Quantum bond vibrations in a C₁₈H₁₆²⁺ skeleton with two six-membered rings

In a Su–Schrieffer–Heeger model without Coulomb terms, 16 π electrons in all, each of spin ½, move on 18 carbon atoms, bonded along 1–2–3–4–5–6–7–8–9–10–5, 8–14–13–12–11–9, 12–15–16–17–18. The one-electron matrix h has −t on each of the 19 bonds, and each t is the coordinate of its own untruncated oscillator, with the potential (t − 1)²/κ and the quantum ω. In units of an unstrained bond's hopping, κ = 0.5 and ω = 0.1. Enclose the ground energy E, counted from the free oscillators' zero-point energy.

Bounds are rounded outwards (lower ones down, upper ones up), and both terms of a bond's energy are rounded so as to lower it. The tables' gaps come from the printed numbers.

At t = 1, det(x + h) = (x² − 3)(x⁸ − 7x⁶ + 14x⁴ − 8x² + 1)(x⁸ − 9x⁶ + 22x⁴ − 18x² + 3). The occupied Hückel levels are −2.378, −1.989, −1.732, −1.486, −1.326, −1.168, −0.813, −0.470, which before rounding give −22.727. A Lewis structure that doubles 1–2, 3–4, 5–10, 6–7, 8–14, 9–11, 12–13, 15–16, at t = 1.5, gives E ≤ −8·2.5 = −20.

At any geometry the electrons' energy is at least −tr|X| − 2μ, with X = h − μ, and tr|X| ≤ tr(A + XA⁻¹X)/2 for every matrix A > 0. That is quadratic in the t's, so H lies above a set of softened harmonic oscillators. For μ = 0 and a diagonal A, each atom adds −A/2. A bond gains −ct², with c the mean of 1/A on its two atoms, and its ground energy is −c/(1 − κc) + (ω/2)(√(1 − κc) − 1).
A = 2, as in McClelland's bound, gives E ≥ −18·1 − 19(0.6667 + 0.0067) = −30.7946. Better, take A = 1.4 on the two atoms with one bond, 1.9 on the twelve atoms with two bonds and 2.3 on the four atoms with three bonds:
two bonds of type 1–2: c = 165/266, 1 − κc = 367/532, energy −0.8992 − 0.0085
six bonds of type 2–2: c = 10/19, 1 − κc = 14/19, energy −0.7143 − 0.0071
ten bonds of type 2–3: c = 210/437, 1 − κc = 332/437, energy −0.6326 − 0.0065
one bond of type 3–3: c = 10/23, 1 − κc = 18/23, energy −0.5556 − 0.0058
So E ≥ −(2·1.4 + 12·1.9 + 4·2.3)/2 − 2·0.9077 − 6·0.7214 − 10·0.6391 − 1·0.5614 = −30.4962.

From above, relaxing the bonds to t = 1 + κp, with p the bond order, moves the levels to −3.05, −2.56, −2.26, −1.97, −1.73, −1.52, −1.12, −0.70, at an elastic cost of 3.564. From the unrounded levels, that determinant gives E ≤ −26.234, and mixing in states with one phonon and one electron–hole pair gives E ≤ −26.290 (20 ms). The unrounded levels' HOMO–LUMO gap goes from 0.054 to 0.171. The tables give upper minus lower bound relative to the upper bound's gain over Hückel, here 3.563. The choice A = |X|, with μ at the Fermi level, makes the inequality exact at one geometry. At the relaxed one its diagonal is 1.32, 1.82, 1.70, 1.67, 2.06, 1.69, 1.72, 2.02, 2.08, 1.60, 1.57, 2.06, 1.71, 1.72, 1.62, 1.64, 1.82, 1.21. The first two rows are worked above, and the last bound is a separate certificate with a full matrix A.
A | E ≥ | gap
a number | −30.7946 | 126%
by number of bonds | −30.4962 | 118%
|X| with every t ≈ 1.30 | no bound: the oscillators are unstable | undefined
|X| at the relaxed geometry | no bound: the oscillators are unstable | undefined
optimized (10 ms) | −26.663 | 10%

The optimized A leaves frequencies of 0.40 to 0.86 times ω. Against the determinant it loses 0.429, 28% of that in the potential's minimum and 72% in zero-point energy, while the phonon admixture gains 0.056. Uncertified:
bonds | Hückel p | relaxed t | mean t in the lower bound
1–2 | 0.79 | 1.45 | 1.40
2–3 | 0.55 | 1.21 | 1.26
3–4 | 0.66 | 1.42 | 1.33
4–5 | 0.52 | 1.20 | 1.26
5–6 | 0.57 | 1.29 | 1.26
5–10 | 0.51 | 1.32 | 1.28
6–7 | 0.70 | 1.33 | 1.36
7–8 | 0.55 | 1.31 | 1.27
8–9 | 0.50 | 1.25 | 1.24
8–14 | 0.55 | 1.23 | 1.27
9–10 | 0.56 | 1.26 | 1.28
9–11 | 0.56 | 1.31 | 1.28
11–12 | 0.51 | 1.22 | 1.28
12–13 | 0.57 | 1.24 | 1.26
12–15 | 0.52 | 1.32 | 1.26
13–14 | 0.70 | 1.40 | 1.36
15–16 | 0.66 | 1.25 | 1.33
16–17 | 0.55 | 1.31 | 1.26
17–18 | 0.79 | 1.35 | 1.40

one change | range of relaxed t | E ≥, relaxed A | E ≥, optimized A | E ≤ | gap
ω = 0.03 | as above | unstable | −26.424 | −26.252 | 4.9%
ω = 0.3 | as above | unstable | −27.191 | −26.378 | 22%
ω = 0.5 | as above | unstable | −27.638 | −26.451 | 32%
ω = 1 | as above | unstable | −28.615 | −26.590 | 52%
κ = 0.1 | 1.05 to 1.08 | −23.657 | −23.553 | −23.438 | 16%
κ = 0.2 | 1.10 to 1.16 | unstable | −24.341 | −24.149 | 14%
κ = 0.3 | 1.13 to 1.26 | unstable | −25.119 | −24.857 | 12%
κ = 1.2 | 1.39 to 2.13 | unstable | −32.072 | −31.382 | 8.0%
κ = 1.5 | 1.45 to 2.43 | unstable | −34.427 | −33.591 | 7.7%